The 3sσ level of an electron and the charges 5 and −2 at R = 4 bohr

An electron in ℝ³ has H = −½Δ − 5/r_A + 2/r_B in atomic units, with A and B fixed 4 apart. In ξ = (r_A+r_B)/4 and η = (r_B−r_A)/4, 3sσ has axial angular momentum m = 0, 2 nodes in ξ and no node in η. We enclose the 3sσ eigenvalue E.

Bounds are rounded outwards (lower ones down, upper ones up). Gaps and percentages come from the printed numbers, unless stated otherwise.

At R = 0 the level is the 3s state of charge 3, at −1/2. At large R, 3sσ becomes A's n = 3 parabolic state with n₁ = 2, n₂ = 0, at −25/18. The multipole series −25/18 + 2/R − 18/(5R²) + 144/(25R³) estimates −1.024, without proof.

With E = −(1/8)p², 2r_Ar_B(H−E) splits into
X = −∂(ξ²−1)∂ + p²(ξ²−1) − 12ξ on ξ > 1 and Y = −∂(1−η²)∂ + p²(1−η²) − 28η on |η| < 1.
Let α be X's third eigenvalue, and β Y's lowest. Both grow with p, and they cancel at the p of 3sσ. So any p and λ with α ≥ λ ≥ −β prove E ≥ −(1/8)p², and the reverse inequalities prove the reverse.

For a lower bound take p = 2.92 and λ = 19.4, and put ν = 12/2p = 150/73 and x = 5.84(ξ−1). Expand in Laguerre functions, f = e^(−x/2) Σ cₖLₖ(x). X is the diagonal 11.68(k+1/2) − ν(ν−1) − 12, plus D†D with D = x d/dx + x/2 − 77/73. D†D is a sum of squares that link neighbouring k. Dropping the squares that reach k ≥ 4 can only lower X − 19.4. It leaves a diagonal tail ≥ 18.9 and this form, exact in the proof and rounded here:
−27.73c₀² − 16.05c₁² − 4.367c₂² + 7.313c₃² + (1.055c₀ + c₁)² + (0.05479c₁ + 2c₂)² + (−0.9452c₂ + 3c₃)².
Gaussian elimination, here and below on the exact form, gives the pivots −26.6 (c₀), −15.0 (c₁), 0.527 (c₂), 1.05 (c₃). Each negative one counts an eigenvalue under λ, and with 2 negative pivots, α ≥ 19.4.

On series Σ (2l+1)uₗPₗ(η) of Legendre polynomials, Y + 19.4 has the form Σ [(2l+1)(l²+l−8.6)uₗ² + 28(l+1)(uₗ−uₗ₊₁)² + 8.5264(l+1)(l+2)(uₗ−uₗ₊₂)²/(2l+3)]. Dropping the squares that reach l ≥ 6 leaves a tail ≥ 33.4 and this symmetric 6×6 band matrix:
l | diagonal | to l+1 | to l+2 | pivot
0 | 25.08 | −28 | −5.684 | 25.1
1 | 74.43 | −56 | −10.23 | 43.2
2 | 147.3 | −84 | −14.62 | 56.0
3 | 249.0 | −112 | −18.95 | 72.3
4 | 369.2 | −140 | – | 103
5 | 394.3 | – | – | 87.8
With no negative pivot, β ≥ −19.4 and E ≥ −(1/8)(2.92)² ≥ −1.066.

For an upper bound keep every square, but set the coefficients with k ≥ 4 or l ≥ 6 to zero, which can only raise α and β. At p = 2.89, λ = 19.2 and ν = 600/289, X − 19.2 gives
−27.65c₀² − 16.09c₁² − 4.534c₂² + 7.026c₃² + (1.076c₀ + c₁)² + (0.07612c₁ + 2c₂)² + (−0.9239c₂ + 3c₃)² + (−1.924c₃)²,
with pivots −26.5 (c₀), −15.0 (c₁), 0.321 (c₂), −4.21 (c₃), so α < 19.2. Y + 19.2 gives Σ [(2l+1)(l²+l−8.8)uₗ² + 28(l+1)(uₗ−uₗ₊₁)² + 8.3521(l+1)(l+2)(uₗ−uₗ₊₂)²/(2l+3)], which is about −16 at (u₀, u₁, u₂, u₃, u₄, u₅) = (27, 21, 13, 7, 3, 1). So β < −19.2 and E < −1.044.

Keeping N Laguerre and L Legendre terms, and tuning p, gives these bounds on E. The spreads are the distances between the two bounds on α, and on β, at the true p.
N | L | α spread | β spread | lower | upper | gap/(−E) | time
0 | 0 | – | – | −2.08 | none | – | 5 ms
4 | 2 | 0.09 | 16 | −1.53 | −0.70 | 79% | 8 ms
4 | 4 | 0.09 | 3 | −1.20 | −1.01 | 18% | 8 ms
4 | 6 | 0.09 | 0.1 | −1.061 | −1.048 | 1.2% | 6 ms
5 | 8 | 0.008 | 0.001 | −1.05149 | −1.05103 | 0.044% | 7 ms
6 | 10 | 0.0007 | 4×10⁻⁶ | −1.051193 | −1.051155 | 0.0036% | 8 ms
8 | 10 | 8×10⁻⁶ | 4×10⁻⁶ | −1.05116777 | −1.05116713 | 6.1×10⁻⁵% | 6 ms
10 | 12 | 1×10⁻⁷ | 5×10⁻⁹ | −1.0511672912 | −1.0511672835 | 7.3×10⁻⁷% | 8 ms
The first row, with no squares, solves 10p + 6/p − 36/p² = 40. With long cuts but one whole group of squares omitted, the bound is −1.32 without D†D (26% too low), −1.28 without 28(1−η) (22% too low) and −1.16 without p²(1−η²) (10% too low). The estimate −1.024 was 2.6% too high.

Uncertified, the eigenfunctions of X and Y for 3sσ have ⟨ξ⟩ = 1.705, ⟨ξ²⟩ = 3.244, ⟨η⟩ = 0.890 and ⟨η²⟩ = 0.803. So ⟨1/r_A⟩ = (1/2)(1.705 + 0.890)/(3.244 − 0.803) = 0.532, ⟨1/r_B⟩ = (1/2)(1.705 − 0.890)/(3.244 − 0.803) = 0.167. Their unrounded values give ⟨−½Δ⟩ = 1.27 and, by the virial theorem, dE/dR = −0.055.

Changing the number of η nodes from 0, cuts that reach a gap of 0.01% before rounding give:
level | ξ, η nodes | p | N | L | E
3sσ | 2, 0 | 2.9 | 6 | 8 | [−1.0513, −1.0511]
4pσ | 2, 1 | 1.9 | 4 | 9 | [−0.46095, −0.46090]
5dσ | 2, 2 | 1.3 | 5 | 10 | [−0.21266, −0.21264]
6fσ | 2, 3 | 0.93 | 8 | 10 | [−0.10759, −0.10757]
7gσ | 2, 4 | 0.80 | 11 | 11 | [−0.079832, −0.079831]